Error bounds on the double occupancy of Si1 in silabenzene

Silabenzene, C₅H₆Si, is the planar ring SiH–CH–CH–CH–CH–CH, numbered 1 to 6 in that order. The ring atoms lie on a circle in the yz plane, with z pointing from its centre to Si1 and numbers increasing from +z towards +y, and outside bonds are radial. Its bonds, and their symmetric copies, are Si1–C2 = 1.77, C2–C3 = 1.40, C3–C4 = 1.40, Si–H = 1.48 and C–H = 1.09 Å. Ĥ is the Coulomb Hamiltonian of 6 π electrons (44 more are frozen) in 6 orbitals: π₁² π₂² π₃² of Hartree–Fock (RHF) in cc-pVDZ, and the 3 virtual π combinations closest to the STO-3G space. Its rounded integrals define a finite-basis problem, not the continuum one. Energies are in mEh, with totals counted from E(RHF) = −481.729 Eh. The Fock levels are π₁ −470 (25% on C4), π₂ −344 (28% each on C2 and C6), π₃ −280 (33% on Si1), π₄ 207 (52% on Si1), π₅ 238 (28% each on C3 and C5) and π₆ 434 (25% on C4). Percentages are uncertified weights of orbitals on atoms and, below, of vectors in excitations i → a of the RHF determinant (only the largest are listed).

ψ is the lowest of 95 ¹A₁ states (in C₂v), and A is the double occupancy of Si1, n↑n↓ in its atomic π orbital. Operators are projected on these states. Atomic orbitals are the valence STO-3G functions, projected on the active orbitals and Löwdin-orthogonalized. Enclose ⟨A⟩ in ψ from the means E, a and standard deviations σ, Δ of Ĥ, A in trial states φ: the normalized Møller–Plesset wavefunctions through a given order. A sharp floor under the second level may be used. Bounds are rounded outwards. Widths are taken from the printed bounds; other table entries, intermediate steps and diagnostics use unrounded values.

As an exception, ratios quoted in the text come from the printed numbers. Bounds on sin θ are rounded up, and the worst-case cos θ down.

On the ¹A₁ states, verified factorizations give A₋ = 0 ≤ A ≤ A₊ = 1. The determinant's Δ² = 0.369² is 41% π₃ → π₄, 22% π₃² → π₄² and 9.1% π₁ π₃ → π₄², and its σ² = 206² is 17% π₂ π₃ → π₄ π₅, 16% π₁ π₂ → π₅ π₆ and 14% π₂² → π₅². The second ¹A₁ level (82% π₃ → π₄), rounded down, is β = 263. A verified Cholesky factorization of Ĥ − β plus a rank-one term proves that only ψ lies below it (this step needs the whole matrix, and is not timed below).

Write ψ = φ cos θ + χ sin θ, with χ ⊥ φ. Any admixture of levels above β adds to the spread of φ's energy, so (Temple, Eckart) tan θ ≤ σ/(β − E), which for order 1 is 89.38/(263 + 45.0): at worst, sin θ = 0.2787 and cos θ = 0.9603. If B ⪰ 0 has mean b in φ, Cauchy–Schwarz gives ⟨B⟩ ≥ ⟨ψ|B|φ⟩²/b ≥ (b cos θ − Δ sin θ)²/b for a positive bracket (Weinhold). Here a = 0.136 and Δ = 0.3423. For B = A the bracket is 0.136×0.9603 − 0.3423×0.2787 = 0.035, which adds next to nothing to A₋. For B = 1 − A the bracket is 0.864×0.9603 − 0.3423×0.2787 = 0.734, so ⟨A⟩ ≤ 1 − 0.734²/0.864 ≈ 0.38.

The same steps for each trial state, with the milliseconds taken to find it, give:
φ | dimension | ms | E | σ | a | Δ | sin θ ≤ | lower | upper
RHF | 1 | <0.1 | 0.0 | 206 | 0.163 | 0.369 | 0.618 | A₋ | 0.78
order 1 | 31 | 0.1 | −45.0 | 89.4 | 0.136 | 0.342 | 0.279 | A₋ | 0.38
order 2 | 89 | 0.2 | −54.0 | 49.9 | 0.127 | 0.333 | 0.156 | 0.04 | 0.25
order 3 | 95 | 0.3 | −56.8 | 28.9 | 0.123 | 0.328 | 0.0902 | 0.06 | 0.19
order 4 | 95 | 0.3 | −57.7 | 16.6 | 0.121 | 0.326 | 0.0518 | 0.089 | 0.157
order 6 | 95 | 0.4 | −58.0 | 5.09 | 0.119 | 0.324 | 0.0159 | 0.108 | 0.130
order 8 | 95 | 0.5 | −58.0 | 1.36 | 0.1183 | 0.323 | 0.00423 | 0.1155 | 0.1211

The RHF value, 0.16265, is first excluded by order 4, and order 8 proves that correlation in this space lowers ⟨A⟩ by 0.0415 to 0.0472. The width at order 8 is 13% of 0.0446, the distance from RHF's 0.1627 to the uncertified true 0.1181.

Diagonalization (uncertified) gives E₀ = −58.05 and ⟨A⟩ = 0.11811, and locates the slack. For some of the trial states, the table compares the bound on sin θ that an exact E₀ would allow with the true value, and then shows what the error χ is made of and how much it changes ⟨A⟩:
φ | E − E₀ | Eckart's √((E − E₀)/(β − E₀)) | true sin θ | χ | unsigned cosine of χ and (A − a)φ | linear term, sin 2θ ⟨χ, Aφ⟩ | ⟨A⟩ − a
order 1 | 13 | 0.21 | 0.15 | 82% doubles | 0.15 | −0.016 | −0.017
order 2 | 4.1 | 0.12 | 0.087 | 74% doubles | 0.14 | −0.0080 | −0.0086
order 3 | 1.3 | 0.064 | 0.048 | 68% doubles | 0.14 | −0.0044 | −0.0046
order 4 | 0.39 | 0.036 | 0.026 | 64% doubles | 0.15 | −0.0025 | −0.0025
order 6 | 0.031 | 0.0098 | 0.0069 | 54% doubles | 0.17 | −0.00075 | −0.00075

At order 2, the bound on sin θ is 1.8 times the truth: it allows for an error only 321 above E₀, while the root-mean-square excitation is 577. For order 2, (A − a)φ is 52% singles and χ mainly doubles, and taking the two as parallel overstates the linear term 7.1-fold.

With order 8's sin θ ≤ 0.00423, the same quantity at some other places (* averaged over equivalent places) is bounded too:
place | range | RHF | a | Δ | lower | upper
C2* | [0, 1] | 0.3138 | 0.2325 | 0.302 | 0.2299 | 0.2351
C3* | [0, 1] | 0.2149 | 0.1626 | 0.262 | 0.1603 | 0.1648
C4 | [0, 1] | 0.3016 | 0.2218 | 0.415 | 0.2183 | 0.2254

This proves the order Si1 < C3 < C4 < C2.